Local energies of the spin-½ Heisenberg bond-alternating chain with a field along z

Each cell n ∈ ℤ has spins aₙ and bₙ of length ½ (ħ = 1), and

H = Σₙ [aₙ·bₙ + 0.75 bₙ·aₙ₊₁ − 0.5 (aᶻₙ + bᶻₙ)].

Bound the ground-state energy per cell, e, by Barta's inequality with Jastrow functions.

Bounds are rounded outwards (lower ones down, upper ones and ⟨H⟩ up), but a fraction's decimal after ≈ is rounded to the nearest. Gaps come from the printed bounds.

Turning every aₙ by π about z leaves no positive off-diagonal element. The ground state is then nonnegative, so for any ψ > 0, e is an average of the local energy Hψ/ψ per cell over configurations, and at least its minimum. A pattern lists the sites in the order a₁, b₁, a₂, … and repeats.

For ψ = 1 the local energy is −0.0625 on ↑↑, −1.3125 on ↑↓, 0.9375 on ↓↓, −0.6875 on ↑↑↑↓, −43/48 on ↑↑↑↓↑↓ and −0.8125 on ↑↓↑↓↓↑, and a search of all patterns finds nothing lower than −1.3125.

For ψ = Πₙ u^(2 aᶻₙbᶻₙ) v^(2 bᶻₙaᶻₙ₊₁), lowering aᶻₙ and raising bᶻₙ multiplies ψ by v^(−2bᶻₙ₋₁ + 2aᶻₙ₊₁); lowering bᶻₙ and raising aᶻₙ₊₁, by u^(−2aᶻₙ + 2bᶻₙ₊₁) (with the values before the move).

pattern | local energy | at u = 2/3, v = 4/5
↑↑ | −0.0625 | −0.0625
↑↓ | −0.4375 − 0.5v² − 0.375u² | −0.9242
↓↓ | 0.9375 | 0.9375
↑↑↑↓ | −0.6875 | −0.6875
↑↓↓↑ | −0.0625 − 0.5v⁻² | −0.8438
↑↑↓↑↑↓ | −43/48 | −0.8958

Each piece of the local energy depends on at most four consecutive spins, so a configuration is a path through overlapping words, and the lowest is a cycle. The table shows a few, including the lowest from a search of them all, the pattern ↑↓, so e ≥ −1109/1200 ≈ −0.9242.

A matrix-product state of bond dimension 32 gives e ≤ −0.822. Each row below optimizes one factor for every product of z components of its type, but for the conserved total, whose factor affects only ⟨H⟩ and is tuned for that. Distances count places in the order above. The factors printed above were simplified, so a row of the same type can do better. A gap is the distance to −0.822 as a fraction of |e| ≈ 0.822.

products | factors | e ≥ | gap | some lowest patterns | ⟨H⟩ in ψ | time without ⟨H⟩
one site | 1 | −1.3125 | 60% | ↑↓, ↓↑ | −0.508 | 0.01 s
pairs, distance ≤ 1 | 3 | −0.896 | 9.0% | ↑↓, ↓↑, ↑↓↓↑ | −0.713 | 0.01 s
pairs, distance ≤ 2 | 5 | −0.889 | 8.2% | ↑↓, ↓↑, ↑↑↓↓ | −0.728 | 0.01 s
pairs, distance ≤ 3 | 7 | −0.861 | 4.7% | ↑↑↑↓↓↑↑↑↓↓, ↑↑↓↑↓↑↑↓↑↓ | −0.788 | 0.04 s
pairs, distance ≤ 4 | 9 | −0.851 | 3.5% | ↑↓, ↓↑, ↑↑↑↑↓↓↓↓ | −0.795 | 0.08 s
pairs, distance ≤ 5 | 11 | −0.848 | 3.2% | ↑↑↑↑↓↓↓↓ | −0.800 | 0.2 s
pairs, distance ≤ 6 | 13 | −0.844 | 2.7% | ↑↑↑↑↓↓↓↓, ↑↑↑↑↑↑↓↓↓↓ | not computed | 1 s
degree ≤ 4, distance ≤ 2 | 7 | −0.889 | 8.2% | ↑↓, ↓↑, ↑↑↓↓ | −0.652 | 0.06 s
degree ≤ 4, distance ≤ 3 | 15 | −0.860 | 4.6% | ↑↑↑↓, ↑↑↓↑, ↑↑↑↓↓↓ | −0.721 | 0.2 s

So local energies and that state give −0.844 ≤ e ≤ −0.822. The lower bound comes from the optimized factors of the row “pairs, distance ≤ 6”, by a separate certificate that is not printed. For comparison, locally translation-invariant density matrices on eight spins give e ≥ −0.834 (0.4 s), a gap of 0.012, which is 1.8 times narrower than the 0.022 of local energies. Altogether, with those density matrices, −0.834 ≤ e ≤ −0.822.